A one-particle bond with moving nuclei: masses 500, 100 and 1 and charges 1, 1 and −1

In the 3D continuum (ħ = 1), three particles with masses 500, 100 and 1 and charges 1, 1 and −1 have
H = p₁²/1000 + p₂²/200 + p₃²/2 + 1/r₁₂ − 1/r₁₃ − 1/r₂₃.
E is the bottom of the spectrum at zero total momentum.

Final and intermediate bounds are rounded outwards (lower ones down, upper ones up) unless uncertified, with their coefficients and those of P rounded in the safe direction. Gaps come from the printed bounds.

1. Trial states. Any state's mean energy bounds E from above. With R = r₁₂, take ψ² = Rⁿ exp(−r₁₃ − r₂₃ − (b − 1)R). Integrating out particle 3 leaves R the weight (3 + 3R + R²)Rⁿ⁺²e^(−bR), and a factor 1/r₁₃ replaces the bracket by 3 + 3R. Below, the integrals are in units of n!/bⁿ⁺¹. By parts, ψ = e^(−F) has ⟨pᵢ²⟩ = ⟨∇ᵢ²F⟩/2. With ⟨1/r₂₃⟩ = ⟨1/r₁₃⟩, that gives ⟨p₃²⟩ = ⟨1/r₁₃⟩ and ⟨p₁²⟩ = ⟨p₂²⟩ = ⟨2/r₁₃ + 2(b − 1)/R − n/R²⟩/4. The kinetic energy is T = 0.503⟨1/r₁₃⟩ + (2(b − 1)⟨1/R⟩ − n⟨1/R²⟩)/(2000/3), and the net attraction is V = 2⟨1/r₁₃⟩ − ⟨1/R⟩. The best dilation gives −V²/(4T). A scan up to n = 24 suggests the last of these:
n = 0, b = 1.1: the norm is 6/1.1² + 18/1.1³ + 24/1.1⁴ ≈ 34.87467, and ⟨1/r₁₃⟩ ≈ (6/1.1² + 18/1.1³)/34.87467 ≈ 0.529965 and ⟨1/R⟩ ≈ (3/1.1 + 6/1.1² + 6/1.1³)/34.87467 ≈ 0.349647.
So T ≤ 0.26668, V ≥ 0.71028 and E ≤ −0.71028²/(4·0.26668) ≤ −0.4729.
n = 8, b = 4.3: the norm is 270/4.3² + 2970/4.3³ + 11880/4.3⁴ ≈ 86.70671, and ⟨1/r₁₃⟩ ≈ (270/4.3² + 2970/4.3³)/86.70671 ≈ 0.599235, ⟨1/R⟩ ≈ (27/4.3 + 270/4.3² + 990/4.3³)/86.70671 ≈ 0.384437 and ⟨1/R²⟩ ≈ (3 + 27/4.3 + 90/4.3²)/86.70671 ≈ 0.163154.
So T ≤ 0.30327, V ≥ 0.81403 and E ≤ −0.81403²/(4·0.30327) ≤ −0.5462.
n = 24, b = 10.4: the norm is 1950/10.4² + 52650/10.4³ + 491400/10.4⁴ ≈ 106.840, and ⟨1/r₁₃⟩ ≈ (1950/10.4² + 52650/10.4³)/106.840 ≈ 0.60684, ⟨1/R⟩ ≈ (75/10.4 + 1950/10.4² + 17550/10.4³)/106.840 ≈ 0.38228 and ⟨1/R²⟩ ≈ (3 + 75/10.4 + 650/10.4²)/106.840 ≈ 0.15183.
So T ≤ 0.31056, V ≥ 0.83140 and E ≤ −0.83140²/(4·0.31056) ≤ −0.5564.

2. Fixed nuclei, from below. Dropping p₁² and p₂² can only lower E (Brattsev and Epstein). With r₁ and r₂ for r₁₃ and r₂₃, E is at least the least value of ε + 1/R, where ε is the lowest level of h = −∇²/2 − 1/r₁ − 1/r₂ with centres R apart. Put ξ = (r₁ + r₂)/R, η = (r₂ − r₁)/R, x = η² and ψ = (ξ + c)^σ·e^(−pξ)P(x), with σ = 2R/(2p) − 1. Then hψ/ψ + 2p²/R² = (GP/P − f)/(2r₁r₂), where y = 1/(ξ + c),
f = σ[2pc + σ + 1 − 2(p(c² − 1) + cσ)y + (σ − 1)(c² − 1)y²] and GP = (1 − x)(p²P − 2P′ − 4xP″) + 4xP′.
By Barta's inequality, P > 0 and GP ≥ P·max f prove that h is at least −2p²/R². P comes from the power series, and a polynomial is nonnegative on [0, 1] if its coefficients' running sums are.
R = 1.4, p = 1.14: σ = 2.8/2.28 − 1 ≈ 0.22807, and c = 0.9 gives f ≤ 0.749 + 0.006y + 0.034y² ≤ 0.762 for 0 < y ≤ 1/1.9. P = 1 + 0.26x has GP − 0.762P = 0.0176 + 0.400176x − 0.337896x² ≥ 0. So R²ε ≥ −2.5992.
R = 3.5, p = 2.3: σ = 7/4.6 − 1 ≈ 0.52174, and c = 0.9 gives f ≤ 2.954 − 0.033y + 0.048y² ≤ 2.954 for 0 < y ≤ 1/1.9. P = 1 + 1.16x + 0.36x² has GP − 2.954P = 0.016 + 0.05976x + 1.90456x² − 1.9044x³ ≥ 0. So R²ε ≥ −10.58.
R = 9.1, p = 5.05: σ = 18.2/10.1 − 1 ≈ 0.80198, and c = 0.92 gives f ≤ 8.898 + 0.061y + 0.025y² ≤ 8.937 for 0 < y ≤ 1/1.92. P = 1 + 8.28x + 13.4x² + 9.31x³ + 3.63x⁴ + 0.93x⁵ has GP − 8.937P = 0.0055 + 0.53984x − 0.483x² + 0.231305x³ + 0.36449x⁴ + 25.13184x⁵ − 23.717325x⁶ ≥ 0. So R²ε ≥ −51.005.

3. Between those distances. R²ε is concave, since in units of R the operator R²h is linear in R. So it lies above its chords, and for U = ε + 1/R:
R ≤ 0.73: the united atom gives R²ε ≥ −2R², and U ≥ −0.631.
0.73 to 1.4: R²ε ≥ 0.605 − 2.289R, so U ≥ 0.605/R² − 1.289/R ≥ −0.687, with the minimum at R ≈ 0.939.
1.4 to 3.5: R²ε ≥ 2.722 − 3.801R, so U ≥ 2.722/R² − 2.801/R ≥ −0.721, with the minimum at R ≈ 1.94.
3.5 to 9.1: R²ε ≥ 14.686 − 7.219R, so U ≥ 14.686/R² − 6.219/R ≥ −0.659, with the minimum at R ≈ 4.72.
R ≥ 9.1: ε rises with R (Lieb and Simon), so U ≥ −51.005/9.1² ≥ −0.616.
So E ≥ −0.721.

Result: −0.721 ≤ E ≤ −0.5564. The gap is 29.6% of the trial state's total binding, 0.5564. The continuum starts with the atom of particles 1 and 3, at −(500/501)·1²/2 = −250/501. So the system is bound by at least 0.0573, which the state with n = 0 fails to prove. The exact fixed-nucleus curve, which guided each R and p, would give −0.603 as the lower bound (uncertified).

Second case. Three particles with masses 500, 100 and 1 and charges 1.1, 1.1 and −1 have
H = p₁²/1000 + p₂²/200 + p₃²/2 + 1.21/r₁₂ − 1.1/r₁₃ − 1.1/r₂₃.

1. Trial states. The kinetic energy is T = 0.503⟨1/r₁₃⟩ + (2(b − 1)⟨1/R⟩ − n⟨1/R²⟩)/(2000/3), and the net attraction is V = 2.2⟨1/r₁₃⟩ − 1.21⟨1/R⟩. The best dilation gives −V²/(4T). A scan up to n = 24 suggests the last of these:
n = 0, b = 1.04: the norm is 6/1.04² + 18/1.04³ + 24/1.04⁴ ≈ 42.0646, and ⟨1/r₁₃⟩ ≈ (6/1.04² + 18/1.04³)/42.0646 ≈ 0.51229 and ⟨1/R⟩ ≈ (3/1.04 + 6/1.04² + 6/1.04³)/42.0646 ≈ 0.32726.
So T ≤ 0.25773, V ≥ 0.73105 and E ≤ −0.73105²/(4·0.25773) ≤ −0.5184.
n = 8, b = 4: the norm is 270/4² + 2970/4³ + 11880/4⁴ = 109.6875, and ⟨1/r₁₃⟩ ≈ (270/4² + 2970/4³)/109.6875 ≈ 0.576923, ⟨1/R⟩ ≈ (27/4 + 270/4² + 990/4³)/109.6875 ≈ 0.356410 and ⟨1/R²⟩ ≈ (3 + 27/4 + 90/4²)/109.6875 ≈ 0.140171.
So T ≤ 0.29172, V ≥ 0.83797 and E ≤ −0.83797²/(4·0.29172) ≤ −0.6017.
n = 24, b = 10: the norm is 1950/10² + 52650/10³ + 491400/10⁴ = 121.29, and ⟨1/r₁₃⟩ ≈ (1950/10² + 52650/10³)/121.29 ≈ 0.594855, ⟨1/R⟩ ≈ (75/10 + 1950/10² + 17550/10³)/121.29 ≈ 0.367302 and ⟨1/R²⟩ ≈ (3 + 75/10 + 650/10²)/121.29 ≈ 0.140160.
So T ≤ 0.30409, V ≥ 0.86424 and E ≤ −0.86424²/(4·0.30409) ≤ −0.6140.

2. Fixed nuclei, from below. With r₁ and r₂ for r₁₃ and r₂₃, in units of length 10/11, E is at least 1.21 times the least value of ε + 1.1/R, where ε is the lowest level of h = −∇²/2 − 1/r₁ − 1/r₂ with centres R apart.
R = 1.5, p = 1.19: σ = 3/2.38 − 1 ≈ 0.26050, and c = 0.9 gives f ≤ 0.887 − 0.004y + 0.037y² ≤ 0.896 for 0 < y ≤ 1/1.9. P = 1 + 0.26x + 0.02x² has GP − 0.896P = 0.0001 + 0.039126x + 0.042216x² − 0.028322x³ ≥ 0. So R²ε ≥ −2.8322.
R = 3.3, p = 2.2: σ = 6.6/4.4 − 1 = 0.5, and c = 0.9 gives f ≤ 2.73 − 0.032y + 0.048y² ≤ 2.73 for 0 < y ≤ 1/1.9. P = 1 + 1.05x + 0.3x² has GP − 2.73P = 0.01 + 0.0755x + 1.551x² − 1.452x³ ≥ 0. So R²ε ≥ −9.68.
R = 10, p = 5.51: σ = 20/11.02 − 1 ≈ 0.81488, and c = 0.93 gives f ≤ 9.831 − 0.021y + 0.021y² ≤ 9.831 for 0 < y ≤ 1/1.93. P = 1 + 10.2x + 20x² + 16.7x³ + 7.8x⁴ + 2.39x⁵ has GP − 9.831P = 0.1291 + 0.23672x − 0.09102x² + 0.23397x³ − 0.38669x⁴ + 75.155769x⁵ − 72.560639x⁶ ≥ 0. So R²ε ≥ −60.7202.

3. Between those distances. R²ε is concave, since in units of R the operator R²h is linear in R. So it lies above its chords, and for U = ε + 1.1/R:
R ≤ 0.77: the united atom gives R²ε ≥ −2R², and U ≥ −0.572.
0.77 to 1.5: R²ε ≥ 0.551 − 2.256R, so U ≥ 0.551/R² − 1.156/R ≥ −0.607, with the minimum at R ≈ 0.953.
1.5 to 3.3: R²ε ≥ 2.875 − 3.805R, so U ≥ 2.875/R² − 2.705/R ≥ −0.637, with the minimum at R ≈ 2.13.
3.3 to 10: R²ε ≥ 15.459 − 7.618R, so U ≥ 15.459/R² − 6.518/R ≥ −0.688, with the minimum at R ≈ 4.74.
R ≥ 10: ε rises with R (Lieb and Simon), so U ≥ −60.7202/10² ≥ −0.608.
So E ≥ −1.21·0.688 ≥ −0.8325.

Result: −0.8325 ≤ E ≤ −0.6140. The gap is 35.6% of the trial state's total binding, 0.6140. The continuum starts with the atom of particles 1 and 3, at −(500/501)·1.1²/2 = −605/1002. So the system is bound by at least 0.0102, which the states with n = 0 and n = 8 fail to prove. The exact fixed-nucleus curve would give −0.672 as the lower bound (uncertified).